Proving Temple's hypothesis for ¹A₁, ³A₁ and ³B₂ in BHe₂⁷⁺ (equilateral triangle, R = 1.5 bohr)

Two electrons move in the continuum around fixed nuclei: B, He(1) and He(2) form an equilateral triangle of side R, where R = 1.5. In atomic units Ĥ = h₁ + h₂ + 1/r₁₂, with h = −∇²/2 − 5/r_B − 2/r_He(1) − 2/r_He(2). Energies omit the nuclear repulsion, 4/1.5 + 2·10/1.5 = 16. The point group is C2v, with B at (0, 0, 0.58), He(1) at (0, 0.75, −0.72) and He(2) at (0, −0.75, −0.72). In each of the sectors ¹A₁ (totally symmetric), ³A₁ and ³B₂ (transforming like y), the levels are E₀ ≤ E₁ ≤ …, with each multiplet counted once. How much repulsion must a bound on E₁ keep for Temple's inequality to bound E₀?

Bounds are rounded outwards (lower ones and ρ down, upper ones up). Gaps and widths come from the printed numbers, and the gaps are rounded up.

For a normalized ψ of K symmetrized correlated Gaussians, λ = ⟨Ĥ⟩ is an upper bound and r = (Ĥ − λ)ψ is the residual. If λ < ρ ≤ E₁, then (Ĥ − E₀)(Ĥ − ρ) ≥ 0, which gives Temple's E₀ ≥ λ − ‖r‖²/(ρ − λ). Even with half its kinetic energy, h is certified to stay above −32. So with T the electrons' kinetic energy and any s > 0, Ĥ + c ≥ (T + s)/2 for c = 64 + s/2. Dividing the product by Ĥ + c discounts the residual's short wavelengths, and gives the weighted bound E₀ ≥ λ − μ(ρ + c)/(ρ − λ) for a certified μ ≥ 2⟨r|(T + s)⁻¹|r⟩. Both norms are rounded up far enough to cover the rounding of λ.

The states of h below −2.05 are counted by the eigenvalues above 1 of its Birman–Schwinger kernel. Expanding that in 1950 Sturmians, with a bound on the rest, shows that eigenvalue number 28 is at most 0.975, so there are only 27: 12×a₁ + 6×b₂ + 6×b₁ + 3×a₂. Gaussian orbitals |i⟩ approximate those, and 3×b₂ + 2×b₁ + 6×a₁ + a₂ more, marked °, allow for correlation. Bounds on their residuals prove h ≥ Σ eᵢ|i⟩⟨i| − 2.05(1 − P), where P projects on all 39. These are the main ones used below, with their radius about the centre of charge, their mean inverse distance from each kind of centre (which shows where they sit) and their e:

orbital | √⟨r²⟩ | ⟨1/r_B⟩ | ⟨1/r_He(1)⟩ | e
1a₁ | 0.664 | 5.00 | 0.67 | −15.185
2a₁ | 0.965 | 1.00 | 1.31 | −7.399
1b₂ | 1.12 | 0.92 | 1.25 | −6.393
3a₁ | 1.4 | 1.32 | 0.54 | −5.121
2b₂ | 1.2 | 1.13 | 0.98 | −5.047
4a₁ | 1.2 | 1.16 | 1.00 | −4.904
5a₁ | 1.6 | 0.70 | 0.80 | −3.823
6a₁ | 1.9 | 0.63 | 0.64 | −3.540
3b₂ | 2.1 | 0.61 | 0.57 | −3.214
4b₂ | 1.9 | 0.66 | 0.65 | −2.792
8a₁ | 2.6 | 0.65 | 0.38 | −2.725
5b₂ | 2.5 | 0.52 | 0.54 | −2.587
14a₁° | 1.7 | 1.46 | 0.70 | −1.034
8b₂° | 1.3 | 1.51 | 1.37 | −0.926
9b₂° | 1.6 | 1.39 | 1.44 | −0.663
15a₁° | 1.6 | 2.07 | 0.72 | −0.597
18a₁° | 0.98 | 4.86 | 0.85 | 2.616

Without repulsion a configuration has its bare energy, the sum of its e. A state with an electron outside P is only known to lie above −15.185 − 2.05 = −17.235, a ceiling on every bound from these orbitals. Bazley's projection restores part of the repulsion: by Cauchy–Schwarz, 1/r₁₂ is at least the operator that is (Q r₁₂ Q)⁻¹ on a set Q of configurations and 0 elsewhere, so that replacement lowers every level. A bound is set either by an eigenvalue of the matrix inside Q or by something left outside. Q starts from the lowest two configurations. Each later step adds the lowest one outside if that holds the bound down, and otherwise the one that gains most at that step. The first few give a certificate: with their bare energies D on a diagonal and a rounded matrix M ≥ Q r₁₂ Q, completing squares in D + M⁻¹ − x leaves as many negative ones as there are eigenvalues below x. That is done with the exact M⁻¹ and shown rounded, without terms under 0.0005, and rounding M and x can leave it a little below the table's row for the same configurations. The conclusions use each table's last row, and not these short certificates. Each table also shows how far below λ the two bounds on E₀ fall with that ρ, rounded up.

¹A₁ has 18·19/2 (a₁⊗a₁) + 9·10/2 (b₂⊗b₂) + 8·9/2 (b₁⊗b₁) + 4·5/2 (a₂⊗a₂) = 262 configurations. With K = 128 (25 s), λ = −27.3905494, ‖r‖² = 2.78, s = 20, c = 74 and μ = 2.36×10⁻⁶.

added to Q | its bare energy | ρ set by | ρ | ρ − λ | Temple gap | weighted gap
nothing |  | 1a₁ 2a₁ | −22.584 | 4.8065494 | 0.579 | 0.0000253
(1a₁)² | −15.185 − 15.185 = −30.370 | 1a₁ 2a₁ | −22.584 | 4.8065494 | 0.579 | 0.0000253
1a₁ 2a₁ | −15.185 − 7.399 = −22.584 | Q's matrix | −21.787 | 5.6035494 | 0.497 | 0.0000220
1a₁ 4a₁ | −15.185 − 4.904 = −20.089 | Q's matrix | −21.741 | 5.6495494 | 0.493 | 0.0000219
1a₁ 3a₁ | −15.185 − 5.121 = −20.306 | Q's matrix | −21.736 | 5.6545494 | 0.492 | 0.0000219
1a₁ 6a₁ | −15.185 − 3.540 = −18.725 | Q's matrix | −21.731 | 5.6595494 | 0.492 | 0.0000218
1a₁ 18a₁° | −15.185 + 2.616 = −12.569 | Q's matrix | −21.727 | 5.6635494 | 0.491 | 0.0000218
all 262 |  | Q's matrix | −21.674 | 5.7165494 | 0.487 | 0.0000217

Dropping the repulsion already gives ρ > λ. For the first three, with x = −21.742:

rows of M | rows of M⁻¹, to four decimals | diagonal of D + M⁻¹ − x
0.439  −0.076  −0.080 | 2.3446  0.1904  0.1851 | −6.2834
−0.076  1.273  −0.347 | 0.1904  0.8593  0.2288 | 0.0173
−0.080  −0.347  1.370 | 0.1851  0.2288  0.7987 | 2.4517

The quadratic form is about −6.283(v₁ − 0.030v₂ − 0.029v₃)² + 2.457(v₃ + 0.095v₂)² + 0.0007v₂². Outside Q nothing is below 1a₁ 3a₁ at −20.306, so E₁ ≥ −21.742, against the table's −21.741.

³A₁ has 18·17/2 (a₁⊗a₁) + 9·8/2 (b₂⊗b₂) + 8·7/2 (b₁⊗b₁) + 4·3/2 (a₂⊗a₂) = 223 configurations. With K = 256 (81 s), λ = −21.717445, ‖r‖² = 2.06, s = 20, c = 74 and μ = 5.62×10⁻⁶.

added to Q | its bare energy | ρ set by | ρ | ρ − λ | Temple gap | weighted gap
nothing |  | 1a₁ 3a₁ | −20.306 | 1.411445 | 1.46 | 0.000214
1a₁ 2a₁ | −15.185 − 7.399 = −22.584 | 1a₁ 3a₁ | −20.306 | 1.411445 | 1.46 | 0.000214
1a₁ 3a₁ | −15.185 − 5.121 = −20.306 | 1a₁ 4a₁ | −20.089 | 1.628445 | 1.27 | 0.000187
1a₁ 4a₁ | −15.185 − 4.904 = −20.089 | Q's matrix | −19.398 | 2.319445 | 0.889 | 0.000133
1a₁ 8a₁ | −15.185 − 2.725 = −17.910 | Q's matrix | −19.372 | 2.345445 | 0.879 | 0.000131
1a₁ 14a₁° | −15.185 − 1.034 = −16.219 | Q's matrix | −19.359 | 2.358445 | 0.874 | 0.000131
1a₁ 15a₁° | −15.185 − 0.597 = −15.782 | Q's matrix | −19.345 | 2.372445 | 0.869 | 0.000130
all 223 |  | Q's matrix | −19.304 | 2.413445 | 0.854 | 0.000128

Dropping the repulsion already gives ρ > λ. For the first three, with x = −19.399:

rows of M | rows of M⁻¹, to four decimals | diagonal of D + M⁻¹ − x
1.298  −0.117  −0.321 | 0.8253  0.0884  0.1898 | −2.3597
−0.117  1.103  −0.005 | 0.0884  0.9161  0.0236 | 0.0091
−0.321  −0.005  1.398 | 0.1898  0.0236  0.7590 | 0.0690

The quadratic form is about −2.360(v₁ − 0.037v₂ − 0.080v₃)² + 0.0842(v₃ + 0.364v₂)² + 0.0012v₂². Outside Q nothing is below 1a₁ 5a₁ at −19.008, so E₁ ≥ −19.399, against the table's −19.398.

³B₂ has 18·9 (a₁⊗b₂) + 8·4 (b₁⊗a₂) = 194 configurations. With K = 256 (79 s), λ = −20.739095, ‖r‖² = 2.42, s = 20, c = 74 and μ = 1.04×10⁻⁵.

added to Q | its bare energy | ρ set by | ρ | ρ − λ | Temple gap | weighted gap
nothing |  | 1a₁ 2b₂ | −20.232 | 0.507095 | 4.78 | 0.001103
1a₁ 1b₂ | −15.185 − 6.393 = −21.578 | 1a₁ 2b₂ | −20.232 | 0.507095 | 4.78 | 0.001103
1a₁ 2b₂ | −15.185 − 5.047 = −20.232 | Q's matrix | −19.356 | 1.383095 | 1.75 | 0.000411
1a₁ 5b₂ | −15.185 − 2.587 = −17.772 | Q's matrix | −19.337 | 1.402095 | 1.73 | 0.000406
1a₁ 9b₂° | −15.185 − 0.663 = −15.848 | Q's matrix | −19.320 | 1.419095 | 1.71 | 0.000401
1a₁ 8b₂° | −15.185 − 0.926 = −16.111 | Q's matrix | −19.306 | 1.433095 | 1.69 | 0.000397
1a₁ 4b₂ | −15.185 − 2.792 = −17.977 | Q's matrix | −19.293 | 1.446095 | 1.68 | 0.000394
all 194 |  | Q's matrix | −19.247 | 1.492095 | 1.63 | 0.000382

Dropping the repulsion already gives ρ > λ. For the first three, with x = −19.338:

rows of M | rows of M⁻¹, to four decimals | diagonal of D + M⁻¹ − x
1.331  −0.310  0.012 | 0.7982  0.2021  0.0190 | −1.4418
−0.310  1.251  −0.285 | 0.2021  0.8717  0.0975 | −0.0223
0.012  −0.285  2.523 | 0.0190  0.0975  0.4073 | 1.9733

The quadratic form is about 1.973(v₃ + 0.010v₁ + 0.049v₂)² − 1.442(v₁ − 0.140v₂)² + 0.0009v₂². Outside Q nothing is below 1a₁ 3b₂ at −18.399, so E₁ ≥ −19.338, against the table's −19.337.

Below, E₀ is enclosed by λ and the smallest gap. Separate Ritz calculations bound E₁ from above. The width of E₀'s enclosure is given relative to the ionization energy (the ion's ground energy, from a separate trial function, less this level's upper bound: −15.176 + 27.390 = 12.214 for ¹A₁, −15.176 + 21.717 = 6.541 for ³A₁, −15.176 + 20.739 = 5.563 for ³B₂).

sector | leading configurations of E₀ → E₁ (uncertified) | E₀ | width | E₁ | E₁ − E₀
¹A₁ | (1a₁)² (98%) → 1a₁ 2a₁ (97%) | [−27.3905711, −27.3905494] | 0.00018% | [−21.674, −21.638] | [5.716, 5.753]
³A₁ | 1a₁ 2a₁ (98%) → 1a₁ 3a₁ (74%) | [−21.717573, −21.717445] | 0.0020% | [−19.304, −19.275] | [2.413, 2.443]
³B₂ | 1a₁ 1b₂ (97%) → 1a₁ 2b₂ (95%) | [−20.739477, −20.739095] | 0.0069% | [−19.247, −19.204] | [1.492, 1.536]

The second Ritz value of ψ's Gaussians, −21.565 in ¹A₁ and −19.263 in ³A₁, is above E₁ and would be a false ρ. The lowest triplet is ³A₁, as the same methods give ³B₂ ≥ −20.739477, ³B₁ ≥ −19.788 and ³A₂ ≥ −18.130.